Bounds on the spin states of a linear trimer of face-sharing t₂g ions with two electrons

The cluster has nine orbitals and two electrons, with model parameters in eV:
- ions A, B and C: orbitals a, e and e′ at ε = 0, with a raised by 0.3; U = 5, J = 0.8
Each atom has Σ εᵢnᵢ + U Σ nᵢ↑nᵢ↓, plus Kanamori's (U − 5J/2)nᵢnⱼ − 2J Sᵢ·Sⱼ + J(c†ᵢ↑c†ᵢ↓cⱼ↓cⱼ↑ + h.c.) for each pair of its orbitals. The hopping −t Σσ (c†ᵢσ cⱼσ + h.c.) has t = 0.8 for A(a)–B(a) and B(a)–C(a); t = −0.2 for A(e)–B(e), A(e′)–B(e′), B(e)–C(e) and B(e′)–C(e′).

E(S) is this finite model's lowest energy with total spin S. Which spin is lowest, and how much of the Hilbert space does a proof need?

Bounds are rounded outwards (lower ones down, upper ones up). Unless stated otherwise, differences and percentages come from the printed numbers.

Write n(s) for an atom with n electrons and spin s. The atomic multiplets used below are
- A, B and C: 0(0) at 0; 1(1/2) at 0 and 0.3; 2(1) at 2.9; 2(0) at 4.2, 4.564 and 6.836

Sort the states of spin S into classes by the multiplet on each atom, merging classes that differ by a symmetry of the bond pattern. If a state's parts have lengths xₖ, then ⟨H⟩ ≥ Σ fₖxₖ² − 2Σ τₖₗxₖxₗ, where fₖ is class k's atomic energy and τₖₗ, for l < k, is the norm of the hopping between two classes. So this comparison matrix's lowest eigenvalue bounds E(S) from below. H also conserves the parity of the electron count in each of {A(a), B(a), C(a)}, {A(e), B(e), C(e)} and {A(e′), B(e′), C(e′)}, so each parity sector can have its own matrix, and E(S) is at least the least of their bounds. Numerically a lowest state lies in (even, even, even) for S = 0 and (odd, odd, even) for S = 1. There the matrix has 10 classes for S = 0 and five classes for S = 1.

class | A B C | f | τ to earlier rows, S = 0 | τ to earlier rows, S = 1 | x² at the bound, S = 0 | true weight
1 | 1(1/2) 0(0) 1(1/2) | 0 | – | no such state | 0.002 | 0.00007
2 | 1(1/2) 1(1/2) 0(0) | 0 | 0.283 to 1 | no such state | 0.025 | 0.0007
3 | 1(1/2) 1(1/2) 0(0) | 0.3 = 0.3 | no such state | – | – | –
4 | 1(1/2) 0(0) 1(1/2) | 0.3 | no such state | 0.800 to 3 | – | –
5 | 1(1/2) 1(1/2) 0(0) | 0.3 = 0.3 | no such state | 0.200 to 4 | – | –
6 | 1(1/2) 0(0) 1(1/2) | 0.6 | – | no such state | 0.331 | 0.347
7 | 1(1/2) 1(1/2) 0(0) | 0.6 | 1.13 to 6 | no such state | 0.578 | 0.592
8 | 0(0) 2(1) 0(0) | 2.9 | no such state | 0.283 to 3, 1.13 to 5 | – | –
9 | 2(1) 0(0) 0(0) | 2.9 | no such state | 0.800 to 3, 0.200 to 5 | – | –
10 | 0(0) 2(0) 0(0) | 4.2 | 0.400 to 2 | no such state | 0.0002 | <10⁻⁵
11 | 2(0) 0(0) 0(0) | 4.2 | 0.283 to 2 | no such state | 0.00008 | <10⁻⁵
12 | 0(0) 2(0) 0(0) | 4.564 | 0.270 to 2, 1.18 to 7 | no such state | 0.030 | 0.028
13 | 2(0) 0(0) 0(0) | 4.564 | 0.191 to 2, 0.834 to 7 | no such state | 0.015 | 0.014
14 | 0(0) 2(0) 0(0) | 6.836 | 0.295 to 2, 1.08 to 7 | no such state | 0.013 | 0.012
15 | 2(0) 0(0) 0(0) | 6.836 | 0.209 to 2, 0.764 to 7 | no such state | 0.006 | 0.006

With their entries unrounded, the matrices' lowest eigenvalues are at least −0.8958 and −0.6932. Next, keep all states below a cut in f. Alone they give an upper bound. Keeping their coupling to the rest, whose own block is replaced by floors from its comparison matrix, gives a lower bound. For S = 0 the cuts keep 27, 27 and 42 of 45 states. The last row is a verified diagonalization, and the others took 0.07 s in all.

method | E(0) | E(1)
classes by charge alone | ≥ −1.517 | ≥ −1.414
classes by multiplet | ≥ −0.896 | ≥ −0.694
classes by multiplet and parity | ≥ −0.896 | ≥ −0.694
cut at 1 eV | [−0.878, −0.531] | [−0.694, −0.531]
cut at 3 eV | [−0.878, −0.531] | [−0.694, −0.693]
cut at 6 eV | [−0.878, −0.752] | [−0.694, −0.693]
all states | [−0.8779, −0.8778] | [−0.6932, −0.6931]

For S = 0 the multiplet bound in the sector shown misses the last row's upper end by 0.018 eV, or 2.1% of |E(0)|, which measures the gain from hopping. Making the true state's couplings between classes all negative accounts for 94% of the unrounded slack; that part is interference around loops of classes. The ground state is a singlet, and the triplet is 184.6 to 184.8 meV higher. Given its upper bound, the rows down to classes by multiplet already exclude the other spin shown.

With every hopping scaled, the bound by multiplet and parity and a numerical eigenvector give these brackets.

factor | E(0) | E(1) | width/|E(0)|
0.25 | [−0.0740, −0.0724] | [−0.07358, −0.07357] | 2.2%
0.5 | [−0.161, −0.148] | [−0.15754, −0.15753] | 8.8%
1.5 | [−1.830, −1.797] | [−1.28424, −1.28423] | 1.8%
2 | [−2.832, −2.781] | [−1.91134, −1.91133] | 1.8%